Density-matrix bounds for cyanophosphaethyne (PCCN) as the C1–P bond stretches, (8e, 8o)

The model geometry is linear, with these bond lengths in Å: C1–P 1.55; C1–C2 1.37; C2–N 1.17. From there C1–P is set to r = 1.3, 1.55, 1.9, 2.2, 2.6, 3.1 and 3.9 Å, the pieces moving rigidly. At each point H is the Coulomb Hamiltonian of 8 electrons in the 8 natural orbitals of a ¹A₁ CASSCF/cc-pVDZ solution, with 13 inner orbitals (9 a₁, 2 b₁, 2 b₂) kept full. This finite model is defined by its integrals in double precision, and its lower bounds say nothing about the continuum.

Orbitals at 1.55 Å (C2v labels; main atomic weights):
1 (a₁): σ(C1–C2); C2 2p 33%, C1 2p 30%, C1 2s 18%
2 (a₁): σ(C1–P); P 3p 45%, C1 2s 30%
3 (b₁), 4 (b₂): π(C1–P); C1 2p 51%, P 3p 46%
5 (b₁), 6 (b₂): π*(C1–P); P 3p 51%, C1 2p 44%
7 (a₁): σ*(C1–P); C1 2s 39%, P 3p 39%
8 (a₁): σ*(C1–C2); C1 2p 36%, C2 2s 33%

E(r) is H's lowest singlet eigenvalue, in millihartree (mEh) from −470.860 hartree. The correlation energy will mean its depth below the restricted Hartree–Fock solution of H that is reached from Φ, the closed-shell determinant of these orbitals with most weight in that state. How do the lower bounds hold up along this path, and do MP2 or coupled cluster fall below them?

Energy bounds are rounded outwards (lower ones down, upper ones up), and MP2, CCSD and CCSD(T) energies towards E. The bounds' gaps, and the percentages that follow, come from the printed numbers.

⟨H⟩ is linear in the one- and two-electron density matrices (the moments), so its minimum under conditions that every state obeys is a lower bound, here certified in interval arithmetic. The minimizing moments are called the optimum. With annihilators a, occupations n = a†a and their total N, ⟨B†B⟩ ≥ 0 for any linear combination B of monomials aa (D), a†a† (Q) or a†a (G). For aaa (T1) or a†aa (T2), the three-electron terms cancel in ⟨B†B + BB†⟩ ≥ 0. The moments are spin-invariant, and obey the sum rules ⟨X(N − 8)⟩ = ⟨XS_z⟩ = 0 for X = 1 or a†a.

Full CI gives the trial state Ψ (¹A₁), which is numerically exact, so the gaps below are the lower bounds' own slack.
r | natural occupations | weight of Φ | correlation energy | E ≤
1.3 Å | 1.99 1.98 1.96 1.96 0.04 0.04 0.02 0.01 | 0.95 | 96.3 | −0.749
1.55 Å | 1.99 1.98 1.93 1.93 0.07 0.07 0.03 0.01 | 0.91 | 120 | −120.028
1.9 Å | 1.99 1.95 1.83 1.83 0.17 0.17 0.05 0.01 | 0.81 | 167 | −60.12
2.2 Å | 1.99 1.90 1.64 1.64 0.36 0.36 0.10 0.01 | 0.64 | 199 | 14.62
2.6 Å | 1.99 1.76 1.34 1.34 0.66 0.66 0.25 0.01 | 0.36 | 222 | 79.87
3.1 Å | 1.99 1.43 1.11 1.11 0.89 0.89 0.57 0.01 | 0.16 | 261 | 112.736
3.9 Å | 1.99 1.13 1.02 1.02 0.98 0.98 0.87 0.01 | 0.08 | 295 | 122.031

Lower bounds, with each gap as a share of the correlation energy:
r | DQ | DQG | DQG+T1 | DQG+T1+T2
1.3 Å | −540 (560%) | −10.99 (11%) | −3.98 (3.4%) | −1.157 (0.42%)
1.55 Å | −756 (530%) | −133.74 (11%) | −125.04 (4.2%) | −120.904 (0.73%)
1.9 Å | −935 (524%) | −79.74 (12%) | −68.97 (5.3%) | −62.42 (1.4%)
2.2 Å | −1070 (545%) | −7.9 (11%) | 4.09 (5.3%) | 11.10 (1.8%)
2.6 Å | −1249 (599%) | 55.0 (11%) | 70.52 (4.2%) | 77.18 (1.2%)
3.1 Å | −1442 (596%) | 96.49 (6.2%) | 109.71 (1.2%) | 112.065 (0.26%)
3.9 Å | −1640 (597%) | 115.99 (2.0%) | 121.434 (0.20%) | 121.961 (0.024%)
mean seconds | 0.2 | 0.3 | 0.7 | 3.7

Next is the DQG optimum, uncertified. An eigenvalue is the least value of a condition's mean square over B with coefficients of norm 1 (– if above −10⁻⁵).
r | DQG gap | largest difference from Ψ's occupations | T1 eigenvalue | T2 eigenvalue | gap closed by T1
1.3 Å | 10.241 | 0.0052 | −0.0058 | −0.0075 | 68%
1.55 Å | 13.712 | 0.0097 | −0.0076 | −0.0099 | 63%
1.9 Å | 19.62 | 0.012 | −0.013 | −0.017 | 55%
2.2 Å | 22.52 | 0.014 | −0.017 | −0.022 | 53%
2.6 Å | 24.87 | 0.059 | −0.058 | −0.063 | 62%
3.1 Å | 16.246 | 0.10 | −0.075 | −0.11 | 81%
3.9 Å | 6.041 | 0.092 | −0.093 | −0.17 | 90%

At 1.55 Å, Ψ has the leading weights |22220000⟩ 0.912, |22111100⟩ 0.020, |22022000⟩ 0.018 (digits are occupations of that point's natural orbitals, in order). The DQG optimum violates T1, for example on orbitals 1 [σ(C1–C2)], 2 [σ(C1–P)], 7 [σ*(C1–P)] and 8 [σ*(C1–C2)]. Take B₁ = a₈↑a₇↑a₂↑ and B₂ = a₈↑a₇↑a₁↑ (braces are anticommutators).
rounded mean of | Ψ | DQG
{B₁†, B₁} = n₂↑n₇↑n₈↑ + (1−n₂↑)(1−n₇↑)(1−n₈↑) = 1 − n₂↑ − n₇↑ − n₈↑ + n₂↑n₇↑ + n₂↑n₈↑ + n₇↑n₈↑ | 0.0020 | 0.0013
{B₂†, B₂} = n₁↑n₇↑n₈↑ + (1−n₁↑)(1−n₇↑)(1−n₈↑) | 0.0010 | 0.0012
{B₁†, B₂} = [n₇↑n₈↑ − (1−n₇↑)(1−n₈↑)]a†₂↑a₁↑ = −(1 − n₇↑ − n₈↑)a†₂↑a₁↑ | −0.0011 | −0.0028
In the last column the cross term's size exceeds the Cauchy–Schwarz limit √(0.0013×0.0012) = 0.0012. For B = B₁ + B₂, ⟨B†B + BB†⟩ = 0.0013 + 0.0012 − 2×0.0028 = −0.0031, against 0.0008 in Ψ. Alone, this 2×2 block gives E ≥ −133.39, closing 2.6% of the gap.

That optimum also violates T2, for example on orbitals 1 [σ(C1–C2)], 3 [π(C1–P)], 5 [π*(C1–P)] and 8 [σ*(C1–C2)]. Take B₁ = a†₈↓a₅↓a₁↑ and B₂ = a†₁↓a₃↓a₁↑.
rounded mean of | Ψ | DQG
{B₁†, B₁} = n₁↑n₅↓(1−n₈↓) + (1−n₁↑)(1−n₅↓)n₈↓ = n₈↓ + n₁↑n₅↓ − n₁↑n₈↓ − n₅↓n₈↓ | 0.0394 | 0.0413
{B₂†, B₂} = n₁↑(1−n₁↓)n₃↓ + (1−n₁↑)n₁↓(1−n₃↓) | 0.0029 | 0.0006
{B₁†, B₂} = [n₁↑ + (1−n₁↑)]a†₁↓a†₅↓a₈↓a₃↓ = a†₁↓a†₅↓a₈↓a₃↓ | −0.0071 | −0.0088
In the last column the cross term's size exceeds the Cauchy–Schwarz limit √(0.0413×0.0006) = 0.0050. For B = B₁ + 4B₂, ⟨B†B + BB†⟩ = 0.0413 + 16×0.0006 − 8×0.0088 = −0.0195, against 0.0290 in Ψ. Alone, this 2×2 block gives E ≥ −133.72, closing 0.1% of the gap.

At 2.6 Å, where the DQG gap is largest in mEh, Ψ has the leading weights |22220000⟩ 0.365, |22111100⟩ 0.142, |22022000⟩ 0.125. The DQG optimum violates T1, for example on orbitals 2 [σ(C1–P)], 3, 4 [π(C1–P)], 5, 6 [π*(C1–P)] and 7 [σ*(C1–P)]. Take B₁ = a₇↓a₆↑a₅↑, B₂ = a₆↓a₃↑a₂↑ and B₃ = a₇↓a₄↑a₃↑, with {B₁†, B₂} = 0.
rounded mean of | Ψ | DQG
{B₁†, B₁} = n₅↑n₆↑n₇↓ + (1−n₅↑)(1−n₆↑)(1−n₇↓) = 1 − n₅↑ − n₆↑ − n₇↓ + n₅↑n₆↑ + n₅↑n₇↓ + n₆↑n₇↓ | 0.445 | 0.446
{B₂†, B₂} = n₂↑n₃↑n₆↓ + (1−n₂↑)(1−n₃↑)(1−n₆↓) | 0.217 | 0.244
{B₃†, B₃} = n₃↑n₄↑n₇↓ + (1−n₃↑)(1−n₄↑)(1−n₇↓) | 0.117 | 0.019
{B₁†, B₃} = [n₇↓ + (1−n₇↓)]a†₅↑a†₆↑a₄↑a₃↑ = a†₅↑a†₆↑a₄↑a₃↑ | 0.085 | 0.098
{B₂†, B₃} = −[n₃↑ + (1−n₃↑)]a†₂↑a†₆↓a₇↓a₄↑ = −a†₂↑a†₆↓a₇↓a₄↑ | 0.107 | 0.080
For B = B₁ + B₂ − 3B₃, the last column gives ⟨B†B + BB†⟩ = 0.446 + 0.244 + 9×0.019 − 6×0.098 − 6×0.080 = −0.207, against 0.563 in Ψ. Alone, this 3×3 block gains next to nothing.

That optimum also violates T2, for example on orbitals 2 [σ(C1–P)], 3, 4 [π(C1–P)] and 5, 6 [π*(C1–P)]. Take B₁ = a†₂↓a₆↑a₅↑ and B₂ = a†₂↓a₄↑a₃↑.
rounded mean of | Ψ | DQG
{B₁†, B₁} = (1−n₂↓)n₅↑n₆↑ + n₂↓(1−n₅↑)(1−n₆↑) = n₂↓ − n₂↓n₅↑ − n₂↓n₆↑ + n₅↑n₆↑ | 0.410 | 0.437
{B₂†, B₂} = (1−n₂↓)n₃↑n₄↑ + n₂↓(1−n₃↑)(1−n₄↑) | 0.081 | 0.005
{B₁†, B₂} = [(1−n₂↓) + n₂↓]a†₅↑a†₆↑a₄↑a₃↑ = a†₅↑a†₆↑a₄↑a₃↑ | 0.085 | 0.098
In the last column the cross term's size exceeds the Cauchy–Schwarz limit √(0.437×0.005) = 0.047. For B = B₁ − 3B₂, ⟨B†B + BB†⟩ = 0.437 + 9×0.005 − 6×0.098 = −0.106, against 0.629 in Ψ. Alone, this 2×2 block gains next to nothing.

At 3.9 Å, Ψ has the leading weights |22111100⟩ 0.10, |21121010⟩ 0.083, |21210110⟩ 0.083. The DQG optimum violates T2, for example on orbitals 2 [σ(C1–P)], 3 [π(C1–P)], 5 [π*(C1–P)] and 7 [σ*(C1–P)]. Take B₁ = a†₇↓a₅↑a₂↓ and B₂ = a†₇↓a₇↑a₃↓.
rounded mean of | Ψ | DQG
{B₁†, B₁} = n₂↓n₅↑(1−n₇↓) + (1−n₂↓)(1−n₅↑)n₇↓ = n₇↓ + n₂↓n₅↑ − n₂↓n₇↓ − n₅↑n₇↓ | 0.388 | 0.481
{B₂†, B₂} = n₃↓n₇↑(1−n₇↓) + (1−n₃↓)(1−n₇↑)n₇↓ | 0.217 | 0.047
{B₁†, B₂} = [(1−n₇↓) + n₇↓]a†₂↓a†₅↑a₇↑a₃↓ = a†₂↓a†₅↑a₇↑a₃↓ | −0.219 | −0.204
In the last column the cross term's size exceeds the Cauchy–Schwarz limit √(0.481×0.047) = 0.150. For B = B₁ + 2B₂, ⟨B†B + BB†⟩ = 0.481 + 4×0.047 − 4×0.204 = −0.147, against 0.380 in Ψ. Alone, this 2×2 block, the better of two tried, gives E ≥ 116.04, closing 0.8% of the gap.

MP2, CCSD (iterated from the CISD amplitudes) and CCSD(T) are floating-point values for the same H, on the restricted Hartree–Fock solution that Φ relaxes to. A value below a lower bound is marked with the first rung that shows it. A – means that the method was not run, the reference being too poor, or did not converge. A ? means that the printed bounds do not decide. Unmarked values lie above E.
r | HOMO–LUMO gap (hartree) | MP2 | CCSD | CCSD(T)
1.3 Å | 0.78 | 7.0 | 0.07 | −0.13
1.55 Å | 0.59 | −113.3 | −118.21 | −118.53
1.9 Å | 0.40 | −60.95 ? | −55.2 | −56.1
2.2 Å | 0.32 | 122.8 | 23.1 | −23.9 < DQG
2.6 Å | 0.25 | 225.8 | 107.2 | −121.8 < DQG
3.1 Å | 0.18 | 270.1 | 203.6 | 196.8
3.9 Å | 0.13 | 278.8 | – | –
CCSD(T) is below this H's exact energy at 2.2 Å and 2.6 Å, at 2.6 Å by at least 77.18 − (−121.8) = 198.98 mEh (90% of the correlation energy).

One point's lower bound and another's upper bound enclose E(3.9 Å) − E(1.55 Å), which the trial energies put at 242.059.
conditions | at least | at most | width over that
DQG | 115.99 − (−120.028) = 236.018 | 122.031 − (−133.74) = 255.771 | 8.2%
DQG+T1 | 121.434 − (−120.028) = 241.462 | 122.031 − (−125.04) = 247.071 | 2.3%
DQG+T1+T2 | 121.961 − (−120.028) = 241.989 | 122.031 − (−120.904) = 242.935 | 0.39%
DQG proves that 1.55 Å is the lowest of these points in this orbital space, whereas DQ cannot rule out 1.3 Å, 1.9 Å, 2.2 Å, 2.6 Å, 3.1 Å or 3.9 Å.